Temple's inequality by Wick ordering in two dimensions

(a) A particle in two dimensions has H = −∇² + V with V = x⁴/4 − x²y²/5 + y⁴ (ħ²/2m = 1). E₀ is its lowest energy. Enclose E₀ from the mean and variance of H in a Gaussian.
(b) As in (a), with V = x⁴/4 − x²y²/5 + y⁴ + 4y².

Bounds are rounded outwards (lower ones down, upper ones up), and energy variances are rounded up. Gaps and percentages come from the rounded numbers as printed.

(a) The ground state is unchanged by every reversal of coordinates that keeps V; let E₁ be the next such level. With V₀ = x² + y²,
  V − V₀ = (1/4)(x² − 2y²/5 − 2)² + (24/25)(y² − 35/48)² − 145/96
V₀'s first such excited state is the one that grows as x² times its Gaussian, at 1 + 1 + 2 + 2 = 6, so E₁ ≥ 6 − 145/96 > 22/5 = ρ. If E₁ ≥ ρ, then (H − E₀)(H − ρ) ≥ 0, so a state of mean energy η < ρ and variance σ² gives Temple's bounds η − σ²/(ρ − η) ≤ E₀ ≤ η.

If a Gaussian φ² gives x the variance α, the Wick powers :x²: = x² − α, :x³: = x³ − 3αx and :x⁴: = x⁴ − 6αx² + 3α² are orthogonal, with ⟨(:xⁿ:)²⟩ = n!αⁿ. Mixed powers are their products. In them, the constant term of Hφ/φ is η and the rest gives σ².

Take φ = e^(−x²/2 − y²), with variances (1/2, 1/4). Then
  Hφ/φ = x⁴/4 − x²y²/5 + y⁴ − x² − 4y² + 3
    = (1/4):x⁴: − (1/5):x²y²: + :y⁴: − (3/10):x²: − (13/5):y²: + 37/20
  σ² = (1/4)²(3/2) + (1/5)²(1/16) + (3/32) + (3/10)²(1/2) + (13/5)²(1/8) ≤ 1.08
with 78% of that from :y²:. So η = 37/20 and E₀ ≥ 37/20 − 1.08/(22/5 − 37/20) = 97/68 > 1.426.

Take φ = e^(−x²/2 − 3y²/4), with variances (1/2, 1/3). Then
  Hφ/φ = x⁴/4 − x²y²/5 + y⁴ − x² − 9y²/4 + 5/2
    = (1/4):x⁴: − (1/5):x²y²: + :y⁴: − (19/60):x²: − (7/20):y²: + 139/80
  σ² = (1/4)²(3/2) + (1/5)²(1/9) + (8/27) + (19/60)²(1/2) + (7/20)²(2/9) ≤ 0.472
with 63% of that from :y⁴:. So η = 139/80 and E₀ ≥ 139/80 − 0.472/(22/5 − 139/80) > 1.560.

So 1.560 ≤ E₀ ≤ 1.738, a gap of 11% of the zero-point energy. Numerically (uncertified) E₀ ≈ 1.6849. On the same scale the lower bounds 1.426 and 1.560 miss it by 15% and 7.4%, and the upper bounds 1.850 and 1.738 by 9.8% and 3.2%.

(b) With V₀ = x² + 4y²,
  V − V₀ = (1/4)(x² − 2y²/5 − 2)² + (24/25)(y² − 5/24)² − 25/24
V₀'s first such excited state is the one that grows as x² times its Gaussian, at 1 + 2 + 2 + 2 = 7, so E₁ ≥ 7 − 25/24 > 59/10 = ρ.

Take φ = e^(−x²/2 − y²), with variances (1/2, 1/4). Then
  Hφ/φ = x⁴/4 − x²y²/5 + y⁴ − x² + 3
    = (1/4):x⁴: − (1/5):x²y²: + :y⁴: − (3/10):x²: + (7/5):y²: + 57/20
  σ² = (1/4)²(3/2) + (1/5)²(1/16) + (3/32) + (3/10)²(1/2) + (7/5)²(1/8) ≤ 0.48
with 51% of that from :y²:. So η = 57/20 and E₀ ≥ 57/20 − 0.48/(59/10 − 57/20) = 657/244 > 2.692.

Take φ = e^(−x²/2 − 9y²/8), with variances (1/2, 2/9). Then
  Hφ/φ = x⁴/4 − x²y²/5 + y⁴ − x² − 17y²/16 + 13/4
    = (1/4):x⁴: − (1/5):x²y²: + :y⁴: − (53/180):x²: + (41/240):y²: + 6107/2160
  σ² = (1/4)²(3/2) + (1/5)²(4/81) + (128/2187) + (53/180)²(1/2) + (41/240)²(8/81) ≤ 0.201
with 47% of that from :x⁴:. So η = 6107/2160 and E₀ ≥ 6107/2160 − 0.201/(59/10 − 6107/2160) > 2.761.

So 2.761 ≤ E₀ ≤ 2.828, a gap of 2.4% of the zero-point energy. Numerically (uncertified) E₀ ≈ 2.8012. On the same scale the lower bounds 2.692 and 2.761 miss it by 3.9% and 1.4%, and the upper bounds 2.850 and 2.828 by 1.7% and 0.96%.